An entropy bound for a polygonal well

(a) A particle in the plane has H = −∇² + N² (ħ²/2m = 1), where N = max[|3y − 3x|, |−2x − 3y|]. Enclose its lowest energy E₀.
(b) As in (a), with N = max[|−4x|, |−2x − 3y|, |3x − 3y|].
(c) As in (a), with N = max[|−6x|, |−2x − 3y|, |3x − 3y|].

Bounds are rounded outwards (lower ones down, upper ones up). Percentage gaps come from the rounded numbers as printed.

(a) Cut the polygon N ≤ 1 into triangles from the origin, which come in opposite pairs. Half of the polygon's sides are
  3y − 3x = 1 from (0, 1/3) to (−2/5, −1/15): area 1/15, |∇N|² = 18
  −2x − 3y = 1 from (−2/5, −1/15) to (0, −1/3): area 1/15, |∇N|² = 13
So its area is A = 2(1/15 + 1/15) = 4/15, and |∇N|² has the mean μ = 2(6/5 + 13/15)/(4/15) = 31/2.

The logarithmic Sobolev inequality and Gibbs's principle give βE₀ ≥ 2 + ln(πβ/Z) for every β > 0, where Z = ∫exp(−βN²) = A/β. The best β makes the right side 2. The logarithmic Sobolev bound is E₀ ≥ 2√(π/A) = 2√(15π/4) = √15·√π > 6.86.

A maximum exceeds an average, so N² ≥ (1/2)(3y − 3x)² + (1/2)(−2x − 3y)² = 13x²/2 − 3xy + 9y². With that oscillator's matrix M, E₀ ≥ √(tr M + 2√det M) = √(31/2 + 2√(225/4)) = √122/2 > 5.52, which is worse.

The state exp(−aN²/2) has the energy μa + 1/a. The best width of the trial state gives E₀ ≤ 2√μ = 2√(31/2) = √62 < 7.88.

So 6.86 ≤ E₀ ≤ 7.88, a gap of 13% of the upper bound. A grid gives about 7.03 (uncertified).

(b) Half of the polygon's sides are
  −4x = 1 from (−1/4, 1/12) to (−1/4, −1/6): area 1/32, |∇N|² = 16
  −2x − 3y = 1 from (−1/4, −1/6) to (0, −1/3): area 1/24, |∇N|² = 13
  3x − 3y = 1 from (0, −1/3) to (1/4, −1/12): area 1/24, |∇N|² = 18
So its area is A = 2(1/32 + 1/24 + 1/24) = 11/48, and |∇N|² has the mean μ = 2(1/2 + 13/24 + 3/4)/(11/48) = 172/11.

The logarithmic Sobolev bound is E₀ ≥ 2√(π/A) = 2√(48π/11) = 8√33·√π/11 > 7.40.

A maximum exceeds an average, so N² ≥ (1/6)(−4x)² + (1/3)(−2x − 3y)² + (1/2)(3x − 3y)² = 17x²/2 − 5xy + 15y²/2. With that oscillator's matrix M, E₀ ≥ √(tr M + 2√det M) = √(16 + 2√(115/2)) = √(16 + √230) > 5.58, which is worse.

The best width of the trial state gives E₀ ≤ 2√μ = 2√(172/11) = 4√473/11 < 7.91.

So 7.40 ≤ E₀ ≤ 7.91, a gap of 6.4% of the upper bound. A grid gives about 7.48 (uncertified).

(c) Half of the polygon's sides are
  −6x = 1 from (−1/6, 1/6) to (−1/6, −2/9): area 7/216, |∇N|² = 36
  −2x − 3y = 1 from (−1/6, −2/9) to (0, −1/3): area 1/36, |∇N|² = 13
  3x − 3y = 1 from (0, −1/3) to (1/6, −1/6): area 1/36, |∇N|² = 18
So its area is A = 2(7/216 + 1/36 + 1/36) = 19/108, and |∇N|² has the mean μ = 2(7/6 + 13/36 + 1/2)/(19/108) = 438/19.

The logarithmic Sobolev bound is E₀ ≥ 2√(π/A) = 2√(108π/19) = 12√57·√π/19 > 8.45.

A maximum exceeds an average, so N² ≥ (2/3)(−6x)² + (1/3)(3x − 3y)² = 27x² − 6xy + 3y². With that oscillator's matrix M, E₀ ≥ √(tr M + 2√det M) = √(30 + 2√72) = √(30 + 12√2) > 6.85, which is worse.

The best width of the trial state gives E₀ ≤ 2√μ = 2√(438/19) = 2√8322/19 < 9.61.

So 8.45 ≤ E₀ ≤ 9.61, a gap of 12% of the upper bound. A grid gives about 8.86 (uncertified).